Delsarte–Yudin and Cohn–Woo three-point bounds for 9 particles on the sphere S⁵ with the Yukawa repulsion exp(−1.5r)/r

N = 9 classical particles lie on the unit sphere in ℝ⁶, and r is the chord between two. The energy E sums exp(−1.5r)/r over all 36 pairs, and E₀ is its minimum.

Bounds are rounded outwards (lower ones down, upper ones up). The percentages that pairs and triples leave or close come from the printed bounds.

Write exp(−1.5r)/r as f(t), with t = x·y = 1 − r²/2. The zonal polynomials of S⁵ are P₁ = t, P₂ = (6t² − 1)/5, P₃ = (8t³ − 3t)/5, P₄ = (80t⁴ − 48t² + 3)/35, … By the addition theorem, each structure factor S_k = 1 + (2/9) Σ_pairs P_k(t) is a sum of squares. For h = Σ c_k P_k,
E = 40.5 c₀ − 4.5 h(1) + Σ_pairs (f − h) + 4.5 Σ_(k≥1) c_k S_k,
so E₀ ≥ 40.5 c₀ − 4.5 h(1) if h ≤ f and c₁, c₂, … ≥ 0.

Where should h touch f? The uniform moments are ⟨t^j⟩ = 0, 1/6, 0, … If S₁ to S_m vanished, a particle's 8 partners would have Σ t^j = 9⟨t^j⟩ − 1 = −1, 1/2, −1, … up to j = m. Rule m, the Gauss or Radau quadrature for these sums, puts w partners at each root t of a polynomial. As f's derivatives are nonnegative, its Hermite interpolant there is an h ≤ f. Each has c_k ≥ 0, and proves E₀ ≥ 4.5 Σ w f. The last column is the rule's own 1 + Σ w P_(m+1)(t), which no real configuration can make negative. All entries are calculated from the unrounded t and w.
m | polynomial | t (w) | f(t) | lower bound | S_(m+1)
1 | 8t + 1 | −1/8 (8) | 0.07027 | 2.529 | −0.45
2 | (t + 1)(14t + 1) | −1 (0.46), −1/14 (7.54) | 0.02489, 0.07601 | 2.6303 | 0.86
At m = 3, 4t² + 10t + 1 has a root outside (−1, 1). Rule 2 has S₄ = 2.1, S₅ = 0.32, S₆ = 1.2, S₇ = 0.71, S₈ = 1.6, and nothing negative up to k = 14, so by duality those degrees add nothing.

For an explicit h of degree 2, round the nodes to −1, −0.1, −0.1 (doubled where h is tangent). Calculated unrounded and shown to 5 decimals, f's divided differences are
order 0: 0.02489, 0.07287, 0.07287
order 1: 0.05331, 0.10682
order 2: 0.05945
h = 0.02489 + 0.05331(t + 1) + 0.05945(t + 1)(t + 0.1)
= 0.08415 + 0.11871t + 0.05945t²
= 0.09405 + 0.11871 P₁ + 0.04955 P₂.
Here f − h = (t + 1)(t + 0.1)² f⁽³⁾(ξ)/6 ≥ 0, h(1) = 0.26231 and E₀ ≥ 2.628.

Could real particles follow rule 2? Call its shells A, B. The polynomials ℓ_a = Σ ℓ_ak P_k that are 1 on shell a and 0 on the others are −0.0769 − 1.0769 P₁, 1.0769 + 1.0769 P₁. Sums of their products would be uniform averages, so a pair in shell c, at t, would carry 9 Σ ℓ_ak ℓ_bk P_k(t)/n_k − ℓ_a(1)δ_bc − ℓ_b(1)δ_ac triangles with the other sides a and b, where n_k = 1, 6 counts harmonics. The table uses the unrounded t and ℓ.
ab on c | Gram determinant | count
AA on A | −4 | 0.621
AB on A | −1.148 | −1.16
BB on A | −0.02 | 8.698
AA on B | −1.148 | −0.071
AB on B | −0.02 | 0.533
BB on B | 0.984 | 6.006
The count is negative for AB on A and AA on B. The count is positive, although a negative determinant forbids the triangle, for AA on A, BB on A and AB on B.

For three distinct particles x, y, z let u = x·y, v = x·z, p = y·z − uv and q = (1 − u²)(1 − v²). The zonal polynomials of the azimuths about x become Q₀ = 1, Q₁ = p, Q₂ = (5p² − q)/4, Q₃ = (7p³ − 3pq)/4, Q₄ = (21p⁴ − 14p²q + q²)/8, Q₅ = (33p⁵ − 30p³q + 5pq²)/8, … Averaged over triples, M_k[i, j] = 7⟨u^i v^j Q_k⟩ + ⟨u^(i+j) (1 − u²)^k⟩ is positive semidefinite, by the same addition theorem, and the Gram determinant requires q ≥ p². A semidefinite program adds this up to total degree D, and interval arithmetic verifies its bound.
D | moments | nearest shells t (w) with w > 0.06, uncertified | lower bound | seconds
4 | 10 | −1 (0.4), −0.23 (1.3), −0.04 (6.3) | 2.6450 | 0.06
6 | 22 | −0.87 (0.6), −0.12 (3.7), 0.0001 (3.7) | 2.6551 | 0.2
8 | 40 | −1 (0.1), −0.94 (0.2), −0.36 (1.5), −0.02 (6), 0.11 (0.2) | 2.66596 | 0.2
10 | 66 | −1 (0.3), −0.3 (2.2), 0 (5.5) | 2.66623 | 1.2
12 | 101 | −1 (0.3), −0.3 (2.2), 0 (5.5) | no gain | 1.1
14 | 146 | −1 (0.3), −0.3 (2.2), 0 (5.5) | no gain | 1.6

The best of 1000 numerical descents has, numerically, 2 kinds of site (5 + 4). Its pairs lie at t = −1 (×2), −1/4 (×10), 0 (×24), where f = 0.02489, 0.05902, 0.08476. Its verified energy gives 2.66623 ≤ E₀ ≤ 2.67432. Random positions average 4.651, so the correlation energy (the amount that the upper bound saves) is 1.977. Pairs alone leave 2.2% of the correlation energy. Triples close 33.4% of that at D = 4, 56.3% at D = 6, 81.0% at D = 8, 81.6% at D = 10, 81.6% at D = 12 and 81.6% at D = 14, leaving 0.41%.

At D = 6 the gain over pairs (uncertified) falls to 20% without M₁ and 30% without M₂. It stays above 95% without any one of q ≥ p², M₀ and M₃. At D = 10, S₁ to S₄ are 0, 0.039, 0.97, 1.8 in the relaxed optimum (where 0 means under 10⁻⁴) and 0, 0.10, 0.83, 1.9 in the trial. On the trial, the certificate's slack comes from M₂ (98%) and smaller terms (2%). No pair's slack can exceed the gap, so interval bounds on it show that a ground state has every r in [0.64, 0.84] or [1.11, 2].